Five strictly correlated electrons in a row of three model atoms

On a continuous line, the density ρ is a sum of normalized peaks, with weights 2 for exp(−1.5|x|), 0.9 for exp(−|x − 3|) and 2.1 for exp(−|x − 7|). Pairs at distance d repel with w = exp(−d/2). V is the least mean repulsion of any plan, a joint distribution of the five positions with density ρ.

Bounds on the repulsion are rounded outwards (lower ones down, upper ones up), but the terms of a sum to the nearest. Gaps come from the printed numbers.

Let N(x) be the mean number to the left of x. For falling, convex w, Seidl's plan is optimal (Colombo, De Pascale and Di Marino): draw t uniformly from (0, 1), and put the electrons where N(x) = t, t + 1, t + 2, t + 3 and t + 4. It keeps the count in every interval as steady as whole numbers allow. Here the electrons' territories meet at x = −0.02, 1.50, 5.09 and 7.06.

To bound its energy, cut t into K equal slices. Since w is convex, a pair's mean repulsion in a slice is at least w at its mean distance (Jensen), and at most the chord of w there, drawn across all distances that the positions' ranges allow (w at the least, if they are unbounded). For K = 5, with the chords from unrounded positions:
t | ranges of the positions | mean positions | repulsion ≥ | ≤
0 to 0.2 | −∞ to −1.10, −0.02 to 0.13, 1.50 to 2.30, 5.09 to 5.83, 7.06 to 7.28 | −1.779, 0.053, 1.904, 5.495, 7.164 | 0.4001 + 0.1586 + 0.0263 + 0.0114 + 0.3963 + 0.0658 + 0.0286 + 0.1660 + 0.0721 + 0.4341 ≥ 1.759 | 2.119
0.2 to 0.4 | −1.10 to −0.63, 0.13 to 0.31, 2.30 to 2.87, 5.83 to 6.29, 7.28 to 7.57 | −0.839, 0.213, 2.606, 6.078, 7.417 | 0.5910 + 0.1786 + 0.0315 + 0.0161 + 0.3023 + 0.0533 + 0.0273 + 0.1762 + 0.0902 + 0.5120 ≥ 1.978 | 2.017
0.4 to 0.6 | −0.63 to −0.36, 0.31 to 0.55, 2.87 to 3.34, 6.29 to 6.61, 7.57 to 7.97 | −0.486, 0.420, 3.096, 6.460, 7.757 | 0.6357 + 0.1668 + 0.0310 + 0.0162 + 0.2624 + 0.0488 + 0.0255 + 0.1860 + 0.0972 + 0.5228 ≥ 1.992 | 2.021
0.6 to 0.8 | −0.36 to −0.17, 0.55 to 0.90, 3.34 to 4.07, 6.61 to 6.86, 7.97 to 8.67 | −0.2576, 0.7118, 3.6743, 6.7390, 8.2798 | 0.6159 + 0.1400 + 0.0302 + 0.0140 + 0.2274 + 0.0491 + 0.0227 + 0.2160 + 0.1000 + 0.4628 ≥ 1.878 | 1.924
0.8 to 1 | −0.17 to −0.02, 0.90 to 1.50, 4.07 to 5.09, 6.86 to 7.06, 8.67 to ∞ | −0.088, 1.177, 4.582, 6.958, 9.666 | 0.53126 + 0.09681 + 0.02951 + 0.00762 + 0.18223 + 0.05555 + 0.01434 + 0.30483 + 0.07871 + 0.25821 ≥ 1.559 | 1.901

Averaging over the slices, with the last upper bound standing for V in gap/V:
K | V ≥ | V ≤ | gap/V | time
1 | 1.79 | 4.08 | 124% | 0.01 s
2 | 1.80 | 2.53 | 40% | 0.02 s
5 | 1.8332 | 1.9964 | 8.8% | 0.03 s
20 | 1.8441 | 1.8633 | 1.0% | 0.1 s
100 | 1.84605 | 1.84788 | 0.099% | 0.6 s
500 | 1.846280 | 1.846467 | 0.010% | 3 s

The dual certificate is the Kantorovich potential u, whose slope at x is the leftward force from the other electrons when one is at x. With u(−∞) = 0, uncertified and from unrounded positions:
x | ρ | N(x) | the others | u′ | u
−3 | 0.018 | 0.012 | 0.0, 1.5, 5.2, 7.1 | 0.18 | 0.35
−2 | 0.078 | 0.053 | 0.0, 1.7, 5.3, 7.1 | 0.28 | 0.58
−1 | 0.34 | 0.232 | 0.2, 2.4, 5.9, 7.3 | 0.40 | 0.92
0 | 1.5 | 1.023 | −2.6, 1.6, 5.2, 7.1 | 0.14 | 1.31
1 | 0.40 | 1.840 | −0.1, 4.3, 6.9, 8.9 | −0.15 | 1.19
2 | 0.25 | 2.123 | −1.4, 0.1, 5.6, 7.2 | −0.16 | 1.04
3 | 0.49 | 2.458 | −0.5, 0.4, 6.4, 7.7 | −0.08 | 0.92
4 | 0.22 | 2.784 | −0.2, 0.9, 6.8, 8.6 | 0.005 | 0.88
5 | 0.20 | 2.981 | 0.0, 1.4, 7.0, 11.0 | 0.08 | 0.93
6 | 0.41 | 3.264 | −0.9, 0.2, 2.5, 7.4 | 0.12 | 1.02
7 | 1.1 | 3.942 | −0.1, 1.3, 4.8, 9.9 | −0.09 | 1.12
8 | 0.39 | 4.611 | −0.3, 0.6, 3.4, 6.6 | −0.32 | 0.81
9 | 0.14 | 4.857 | −0.1, 1.0, 4.4, 6.9 | −0.24 | 0.53
10 | 0.053 | 4.947 | −0.1, 1.3, 4.8, 7.0 | −0.16 | 0.33
11 | 0.019 | 4.981 | 0.0, 1.4, 5.0, 7.0 | −0.10 | 0.20

Moving the peaks, with their shapes fixed (K = 200):
centres | V ≥ | V ≤
0, 1.5, 3.5 | 3.22376 | 3.22464
0, 2.25, 5.25 | 2.37226 | 2.37302
0, 4.5, 10.5 | 1.33171 | 1.33233
0, 6, 14 | 1.13218 | 1.13278